Bottom of the lowest band, from local energies, in a hexagonal lattice with plane group p3

A particle in the infinite continuum has H = −∇² + V, where

V = −0.1 C₁ − 0.05 C₂
C₁ = sin x − sin y − sin(x − y)
C₂ = sin(2x − y) − sin(x − 2y) − sin(x + y)

The coordinates are the phases bᵢ·r of the cell's reciprocal basis, so ∇² = ∂x² + ∂x∂y + ∂y², with energies in units of ħ²b₁²/2m. Reciprocal vectors G = (h, j) have integer entries, and |G|² = h² + hj + j². Bound the least energy E₀, which is measured from V's mean.

Bounds are rounded outwards (lower ones down, upper ones up). Percentages come from the printed numbers.

Term by term V ≥ −(0.1×3 + 0.05×3) = −0.45, and subdividing the cell proves V ≥ v = −0.26. To improve on E₀ ≥ −0.26, write H = (∇ + ∇S)†·(∇ + ∇S) + ε, with S real and periodic. Here ε = V + ∇²S − |∇S|² is the local energy of exp(−S). The first term is nonnegative and annihilates exp(−S), so min ε ≤ E₀ ≤ max ε (Barta).

Build S from C₁ and C₂. Each symmetrized wave C below has −∇²C = tC, so its coefficient in ∇Cᵢ·∇Cⱼ is that in CᵢCⱼ times (tᵢ + tⱼ − t)/2.

wave | t | size at most
C₁ | 1 | 3
C₂ | 3 | 3
C₃ = cos x + cos y + cos(x − y) | 1 | 3
C₄ = cos(2x − y) + cos(x − 2y) + cos(x + y) | 3 | 3
C₅ = cos 2x + cos 2y + cos(2x − 2y) | 4 | 3
C₆ = cos(3x − y) + cos(2x − 3y) + cos(x + 2y) | 7 | 3
C₇ = cos(3x − 2y) + cos(2x + y) + cos(x − 3y) | 7 | 3
C₈ = cos 3x + cos 3y + cos(3x − 3y) | 9 | 3
C₉ = cos(4x − 2y) + cos(2x − 4y) + cos(2x + 2y) | 12 | 3

C₁² = 3/2 − C₃ + C₄ − (1/2) C₅, so |∇C₁|² = 3/2 − (1/2) C₃ − (1/2) C₄ + (1/2) C₅
C₁C₂ = −(1/2) C₆ + (1/2) C₇, so ∇C₁·∇C₂ = (3/4) C₆ − (3/4) C₇
C₂² = 3/2 − C₄ + C₈ − (1/2) C₉, so |∇C₂|² = 9/2 − (3/2) C₄ − (3/2) C₈ + (3/2) C₉

For S = s₁C₁ + s₂C₂, ε has mean −1.5 s₁² − 4.5 s₂², and its terms include C₁ times −0.1 − s₁ and C₂ times −0.05 − 3 s₂.

The coefficients −0.1 and −1/60 would make ∇²S cancel V. Tuned for a term-by-term estimate, S = −0.1 C₁ − 0.017 C₂ gives
ε = −0.0163005 + 0.001 C₂ + 0.005 C₃ + 0.0054335 C₄ − 0.005 C₅ − 0.00255 C₆ + 0.00255 C₇ + 0.0004335 C₈ − 0.0004335 C₉.
The waves add up to at most 0.06721 in size, so E₀ ≥ −0.0836.

Tuned for the true minimum, S = −0.092 C₁ − 0.016 C₂ gives
ε = −0.013848 − 0.008 C₁ − 0.002 C₂ + 0.004232 C₃ + 0.004616 C₄ − 0.004232 C₅ − 0.002208 C₆ + 0.002208 C₇ + 0.000384 C₈ − 0.000384 C₉.
At (0, π), ε ≈ −0.0369, and subdivision proves −0.0398 ≤ ε ≤ 0.021 everywhere.

Since min ε is concave in S, it can be maximized numerically, and then proved by subdivision. The listed waves join S in order of their terms' sizes in the last ε above. The shortfall is measured from the upper end of −0.016205 ≤ E₀ ≤ −0.016204, which Ritz's method and a Schur complement give in 457 fully symmetric functions (the ground state is positive, so it has that symmetry).

waves in S | rounded coefficients of C₁, C₂ | E₀ ≥ | relative shortfall | time
C₁ and C₂ | −0.092, −0.016 | −0.0395 | 144% | 42 ms
+ C₃, C₄ | −0.091, −0.016 | −0.0298 | 84% | 68 ms
+ C₅, C₆, C₇ | −0.099, −0.017 | −0.0190 | 17% | 91 ms
+ C₈, C₉ | −0.099, −0.017 | −0.0177 | 9.2% | 81 ms
+ 9 more from the previous row's ε | −0.099, −0.017 | −0.0175 | 8.0% | 0.1 s
+ 18 more from the previous row's ε | −0.099, −0.017 | −0.01716 | 5.9% | 0.4 s

Add one wave to C₁ and C₂ and optimize again, for six of the seven others. C₃ with a rounded coefficient of 0.0099 gives E₀ ≥ −0.0298 (removing 42% of the shortfall), C₄ with 0.0027 gives −0.0329 (28%), C₅ with −0.0013 gives −0.0305 (39%), C₆ with 0.00022 gives −0.0383 (5.2%), C₇ with 0.00090 gives −0.0344 (22%) and C₈ with 0.00025 gives −0.0374 (9.0%).

Second-order perturbation theory gives −0.1²×(3/2)/1 − 0.05²×(3/2)/3 ≈ −0.01625, which is provably too low, by about 0.28% of |E₀|.